Deep tunnelling of CD₃ in 2-methyl-2-oxazoline

The CD₃ group of 2-methyl-2-oxazoline (SMILES CC1=NCCO1) turns about its C–C bond. In cm⁻¹, on 2π-periodic functions,

H = −2.88 d²/dφ² + V, V = 449(1 − cos 3φ)/2 − 11(1 − cos 6φ)/2.

V was fitted to MP2/def2-TZVP energies along a relaxed scan, and F = 2.88 comes from the reduced moment of inertia; the rounded numbers define H.

The ground state, of energy E₀, has period 2π/3. The lowest level whose state gains a phase exp(2πi/3) over that angle lies higher by δ. Bound δ without subtracting two energies. All claims are about this model, not about experiment.

Bounds on E₀, δ and the integrals M and R are rounded outwards (lower ones down, upper ones up), but the tabulated q± and ψ± to the nearest. Ratios, percentages and bounds on δ come from the printed numbers.

Put θ = 3φ, let ψ be the ground state, and write M = ∫ψ² dθ and R = ∫ψ⁻² dθ over one period. Write the other state as fψ, with f(θ + 2π) = exp(2πi/3)f(θ). Then δ = min 25.92∫ψ²|f′|²/∫ψ²|f|². Over any period f changes by √3|f|, so by Cauchy–Schwarz 3|f|² ≤ R∫ψ²|f′|², and δ ≥ 77.76/(MR). Since 4·11 < 449, V rises all the way from θ = 0 to π, and ψ falls. Now try f = 1 + (exp(2πi/3) − 1)t, with t(θ) = R⁻¹∫₀^θ ψ⁻². It has |f|² = 1 − 3t(1 − t), and ψ²t ≤ θ/R up to π, so ∫ψ²|f|² ≥ M − 3π²/R and δ ≤ 77.76/(MR − 3π²).

A rough E₀ is enough. With c = cos θ, exp(1.86c) has local energy 123.8272 − 176.2888c + 100.6728c² ≥ 46.6, which is Barta's lower bound. The state cos^8(θ/2) has ⟨c⟩ = 8/9 and energy 25.92·8²/60 + 449/18 − 11·17/(9·10) ≈ 27.65 + 24.94 − 2.08. So 46.6 ≤ E₀ ≤ 50.6.

Start at the barrier top with ψ = 1, ψ′ = 0, and follow ψ″ = qψ, q = (V − E₀)/25.92, into the well. By Sturm's comparison a larger q makes ψ larger. On 6 steps of 30°, use q₊ = (max V − 46.6)/25.92 or q₋ = (min V − 50.6)/25.92, with values of ψ± at each step's end:

θ | V | q₋ | q₊ | ψ₋ | ψ₊
180° to 150° | 449.0 to 416.2 | 14.10 | 15.52 | 3.64 | 4.00
150° to 120° | 416.2 to 328.5 | 10.72 | 14.26 | 21.2 | 29.0
120° to 90° | 328.5 to 213.5 | 6.285 | 10.88 | 90.3 | 175
90° to 60° | 213.5 to 104.0 | 2.060 | 6.439 | 249 | 753
60° to 30° | 104.0 to 27.3 | −0.8979 | 2.215 | 423 | 2120
30° to 0° | 27.3 to 0.0 | −1.952 | −0.7435 | held | 3690

The first entries are cosh(3.756π/6) and cosh(3.940π/6). ψ₋ is held constant from the step on which it would turn down, since the true ψ keeps rising. Integrating exactly, M ≤ 2∫ψ₊² ≤ 1.18×10⁷ and R ≤ 2∫ψ₋⁻² ≤ 0.535, which already proves δ ≥ 1.23×10⁻⁵ cm⁻¹. The table refines the steps, and its starred rows use 50.037 ≤ E₀ ≤ 50.038, from 11 plane waves and a Schur complement.

steps | M | R | δ | upper/lower | time
6 | [346000, 1.18×10⁷] | [0.507, 0.535] | [1.23×10⁻⁵, 0.000444] | 36 | 1 ms
20 | [1280000, 4080000] | [0.5090, 0.5154] | [3.69×10⁻⁵, 0.000120] | 3.3 | 2 ms
100 | [1930000, 2770000] | [0.5098, 0.5132] | [5.47×10⁻⁵, 7.91×10⁻⁵] | 1.45 | 8 ms
500 | [2090000, 2560000] | [0.5101, 0.5129] | [5.92×10⁻⁵, 7.30×10⁻⁵] | 1.23 | 40 ms
2500 | [2130000, 2520000] | [0.5101, 0.5129] | [6.01×10⁻⁵, 7.16×10⁻⁵] | 1.19 | 200 ms
2500* | [2179000, 2197000] | [0.512416, 0.512443] | [6.906×10⁻⁵, 6.965×10⁻⁵] | 1.0085 | 200 ms
20000* | [2186800, 2189200] | [0.5124274, 0.5124315] | [6.9316×10⁻⁵, 6.9395×10⁻⁵] | 1.0011 | 1.3 s

At 2500 steps the rough E₀ accounts for 95% of ln(upper/lower). In the end E₀ is known to 0.001 cm⁻¹ and δ to 7.9×10⁻⁸, or 0.11% of itself; subtraction would need both levels to 10 digits (uncertified, it gives 6.9355×10⁻⁵). Half a tunnelling period of the CD₃ group in 2-methyl-2-oxazoline is about 2.4×10⁻⁷ s. Mathieu's deep-well formula 155.52·√(2/π)·s^(3/4)·exp(−4√s), with s = 449/25.92 ≈ 17.3225 and the term −11(1 − cos 6φ)/2 ignored, gives 6.20×10⁻⁵, or 0.894 times the lower bound.

Gaps and ratios use the printed bounds unless stated. Intermediate decimals and uncertified values are each rounded from full precision. The final bounds are the row with 20000 steps, and the worked staircase is the first row.